Anticommutation bounds for Ising bonds with mixed axes in a field on a butterfly with four outer sites

With Pauli matrices X, Y, Z on 8 sites, H is the sum of
XᵢXⱼ on i–j = 1–5, 1–6, 2–7, 2–8, 3–5, 3–7
ZᵢZⱼ on i–j = 1–2, 1–3, 1–4, 2–3, 2–4, 4–6, 4–8
−2Zᵢ on every site
Bound its lowest eigenvalue E₀.

Bounds, including those on the stars' eigenvalues, are rounded outwards (lower ones down, upper ones up). Percentages come from the printed bounds.

The 21 terms alone give E₀ ≥ −13×1 − 8×2 = −29. If strings P anticommute in pairs, (Σ cP)² = Σ c². Split H into such groups, and add up their minima:
  X₁X₅ − 2Z₁ ≥ −√5
  X₁X₆ − 2Z₆ ≥ −√5
  X₂X₇ − 2Z₂ ≥ −√5
  X₂X₈ − 2Z₈ ≥ −√5
  X₃X₅ − 2Z₅ ≥ −√5
  X₃X₇ − 2Z₇ ≥ −√5
  the 9 terms left, one by one, ≥ −11
So E₀ ≥ −6×√5 − 7×1 − 2×2 ≥ −24.417.

Halving some terms between two groups does better:
  0.5X₁X₅ + Z₁Z₂ ≥ −√1.25
  0.5X₁X₅ + Z₁Z₄ ≥ −√1.25
  0.5X₁X₆ − 2Z₁ ≥ −√4.25
  0.5X₁X₆ − 2Z₆ ≥ −√4.25
  0.5X₂X₇ + Z₂Z₄ ≥ −√1.25
  0.5X₂X₇ − 2Z₂ ≥ −√4.25
  0.5X₂X₈ + Z₄Z₈ ≥ −√1.25
  0.5X₂X₈ − 2Z₈ ≥ −√4.25
  0.5X₃X₅ + Z₂Z₃ ≥ −√1.25
  0.5X₃X₅ − 2Z₅ ≥ −√4.25
  0.5X₃X₇ − 2Z₃ ≥ −√4.25
  0.5X₃X₇ − 2Z₇ ≥ −√4.25
  Z₁Z₃ ≥ −1
  Z₄Z₆ ≥ −1
  −2Z₄ ≥ −2
So E₀ ≥ −5×√1.25 − 7×√4.25 − 2×1 − 2 ≥ −24.022.

Or split H into stars, each with the field on a site and half of each of its bonds. Their lowest eigenvalues are at least −3.641 for {1,2}, −3.163 for {3}, −4 for {4}, −2.237 for {5,7} and −2.55 for {6,8}, so E₀ ≥ −24.019.

From above, take a stabilizer state with Z₁ = Z₂ = Z₅ = Z₆ = Z₇ = Z₈ = +1 and Z₁Z₃ = Z₁Z₄ = −1. Then Z₂Z₃ = Z₁Z₃·Z₁·Z₂ = −1, Z₂Z₄ = Z₁Z₄·Z₁·Z₂ = −1, Z₄Z₆ = Z₁Z₄·Z₁·Z₆ = −1, Z₄Z₈ = Z₁Z₄·Z₁·Z₈ = −1, Z₁Z₂ = Z₁·Z₂ = +1 (frustrated), Z₃ = Z₁Z₃·Z₁ = −1 (frustrated) and Z₄ = Z₁Z₄·Z₁ = −1 (frustrated). The other 6 terms average 0, as each anticommutes with one of these (X₁X₅ with Z₁, X₁X₆ with Z₁, X₂X₇ with Z₂, X₂X₈ with Z₂, X₃X₅ with Z₅, X₃X₇ with Z₇). So E₀ ≤ −6×2 − 6×1 + 1 + 2×2 = −13.

Diagonalization certifies −14.04685 ≤ E₀ ≤ −14.04684. Relative to that upper bound, the groups are 71% off, the stars 71% and the stabilizer state 7.5%. A moment bound minimizes ⟨H⟩ requiring only ⟨O†O⟩ ≥ 0, for O in the span of 1 and:
  the 24 single Paulis (45 moments after symmetry): E₀ ≥ −15.964, 14% off
  the 21 terms, knowing only which anticommute (Lovász): E₀ ≥ −23.841, 70% off
  the terms, with their true products (84 moments): E₀ ≥ −14.442, 2.8% off
  + all strings on a site or bond (417 moments, 0.2 s): E₀ ≥ −14.04766, 0.0058% off
  + products of touching terms (526 moments, 0.3 s): E₀ ≥ −14.04690, <0.001% off
  + products of any two terms (1062 moments, 2 s): E₀ ≥ −14.04686, <0.001% off

Uncertified means of each type of term:
term | Lovász | last relaxation | a ground state
XX | −0.275 | −0.338 | −0.338
ZZ | −0.962 | −0.210 | −0.210
Z | 0.967 | 0.659 | 0.659